Temple and Schur bounds for Ni₂Cr as a triangle

Sites 1, 3 are Ni²⁺ (s = 1); site 2 is Cr³⁺ (s = 3/2). H = Σ J Sᵢ·Sⱼ over 3 bonds (model values, cm⁻¹):
J = 16 on 2–3
J = 12 on 1–2
J = −5 on 1–3
Bound E(S), the lowest energy of total spin S, and find the ground state's spin.

Bounds are rounded outwards (lower ones down, upper ones up), and the terms of Schur's sum are rounded up. Errors and differences come from the printed numbers.

With S(…) summing spins, H is H₀ = −5 S₁·S₃ + 12 S(1,3)·S₂ plus V = 4 S₂·S₃. If S(1,3) has spin a, H₀ has Kambe's levels ε = −8.5 a(a+1) + 6 S(S+1) − 12.5. Also 4 S₂·S₃ ≥ −4×1×(3/2 + 1) = −10.

By Weyl, a sector's nth level is at least its nth ε − 10; ρ is this bound for n = 2. Its first Kambe state has ⟨H⟩ = η ≥ E, where each bond of V adds J × projection factors × the dot product of the groups it joins. V's squared elements w to other states follow from 6j symbols, and only nonzero ones are listed. Temple gives E ≥ η − Σw/(ρ − η) if η < ρ. The Schur complement gives E ≥ L if L < ρ and Σ w/(ε − 10 − L) ≤ η − L.

S = 3/2, 3 multiplets: a = 2 at ε = −41, 1 at −7, 0 at 10.
  η = −41 + 4×(1/2)×(−3) = −47, and ρ = −17.
  To a = 1 at −7: w = 4²×1 = 16
  Temple: E ≥ −47 − 16/30 ≥ −47.534.
  Schur: L = −47.525 works, as 16/30.525 ≤ 0.5242 ≤ 0.525.

S = 1/2, 2 multiplets: a = 2 at ε = −59, 1 at −25.
  η = −59 + 4×(1/2)×(−9/2) = −68, and ρ = −35.
  To a = 1 at −25: w = 4²×5/16 = 5
  Temple: E ≥ −68 − 5/33 ≥ −68.152.
  Schur: L = −68.151 works, as 5/33.151 ≤ 0.1509 ≤ 0.151.

Diagonalization certifies −47.4241 ≤ E(3/2) ≤ −47.4240. Errors from that upper end, relative to η − E ≈ −47 + 47.424 = 0.424, with Schur and Ritz keeping the lowest Kambe states exactly:
  Weyl: ≥ −51 (843%)
  Temple: ≥ −47.534 (26%)
  1 state: ≥ −47.525 (24%), ≤ −47 (100%)
  2 states: ≥ −47.4258 (0.42%), ≤ −47.4164 (1.8%)
Second-order perturbation theory, −47 − 16/34 ≈ −47.471, is too low by 11% of η − E.

For other spins Weyl gives E(5/2) ≥ −21 from a = 2, E(7/2) ≥ 21 from a = 2. So S = 1/2 is lowest, by between −47.4241 + 68 = 20.5759 and −47.424 + 68.151 = 20.727 cm⁻¹.